Sharing out the kinetic energy in HeH₄⁵⁺ as a square pyramid

Nuclei 1–4 (charge 1) are at height z = 0, 1.75 from the z axis, at azimuths 0°, 90°, 180° and 270°; nucleus 5 (charge 2) is at (0,0,1.5). They are held fixed. An electron in ℝ³, at distances r₁, …, r₅ from them, has H = −½Δ − 1/r₁ − 1/r₂ − 1/r₃ − 1/r₄ − 2/r₅ in atomic units. How well do fragments of fewer than 5 nuclei bound its ground energy E from below?

Bounds are rounded outwards (lower ones down, upper ones up). Gaps, and the percentages of them closed, come from the printed bounds.

The point group C₄v makes the sites within {1–4} equivalent. The distances are
site | to 1 | to 2 | to 3 | to 4 | to 5
1 | 0 | 2.47 | 3.5 | 2.47 | 2.30
5 | 2.30 | 2.30 | 2.30 | 2.30 | 0

If H is an average of Hamiltonians with charges on fewer sites, E is at least the average of their ground energies, since H's ground state is a trial state for each of these fragments. If each fragment's weight is shared among its images under C₄v, it's enough to match the total charges 4 on {1–4} and 2 on {5}. Single atoms do best with charge 6 each and the weights 2/3 and 1/3, which gives E ≥ −18. For more sites, a search with linear programs picks weights, and charges in steps of 0.5. Pairs are certified in spheroidal coordinates, larger fragments by Birman–Schwinger.

With nearest-neighbour pairs:
−½Δ − 4/r₁ − 2/r₅ (sites 2.30 apart) ≥ −8.870, weight 1
Its images average to H, so E ≥ −8.870.

With all pairs:
−½Δ − 3/r₁ − 3/r₃ (sites 3.5 apart) ≥ −5.361, weight 1/3
−½Δ − 3/r₁ − 3/r₅ (sites 2.30 apart) ≥ −5.856, weight 2/3
The charges add up: (1/3)(6) + (2/3)(3) = 4 on {1–4}; (2/3)(3) = 2 on {5}. So E ≥ −(1/3)(5.361) − (2/3)(5.856) ≥ −5.691.

With triples:
−½Δ − 2/r₁ − 2/r₃ − 2/r₅ (sites 3.5, 2.30, 2.30 apart) ≥ −3.829, weight 1
Its images average to H, so E ≥ −3.829.

With quadruples:
−½Δ − 1.5/r₁ − 1/r₂ − 1.5/r₃ − 2/r₅ (sites 2.47, 3.5, 2.30, 2.47, 2.30, 2.30 apart) ≥ −3.801, weight 1
Its images average to H, so E ≥ −3.801.

All 5 nuclei together, with 17 Sturmian shells each, give −3.779 ≤ E ≤ −3.761 in 4.0 s. Gaps are measured from −3.761.
fragments | site sets tried | lower | gap/(−E) | previous gap closed | added time
atoms | 2 | −18 | 379% | – | –
nearest-neighbour pairs | 1 | −8.870 | 136% | 64% | 0.3 s
all pairs | 3 | −5.691 | 51% | 62% | 0.2 s
triples | 3 | −3.829 | 1.8% | 96% | 6.3 s
quadruples | 2 | −3.801 | 1.1% | 41% | 6.3 s
About 43% of the last gap is slack in the fragments' own floors, judging by uncertified energies.

By weight, the chosen pairs are 2.70 apart, against 2.61 over all 10 pairs. Searching again without one pair and its equivalents takes −5.691 to −8.572 for {1,5} and −5.821 for {1,3}. The pair bound lets each fragment choose its own state, with these uncertified moments:
state | ⟨−½Δ⟩ | ⟨1/r⟩ at 1–4 | ⟨1/r⟩ at 5
{1,3}, charges 3, 3 | 4.48 | 1.64 | –
{1,5}, charges 3, 3 | 4.27 | 1.69 | 1.69
all 5 | 1.9 | 0.454 | 1.93
On average they pay 4.34 of kinetic energy for 10.0 of attraction, where the real state pays 1.9 for 5.7.

The nuclei repel by at least 5.658, so the −5.691 from all pairs, unlike the atoms' bound, puts this geometry above −2, the energy of He⁺ and 4 distant bare nuclei.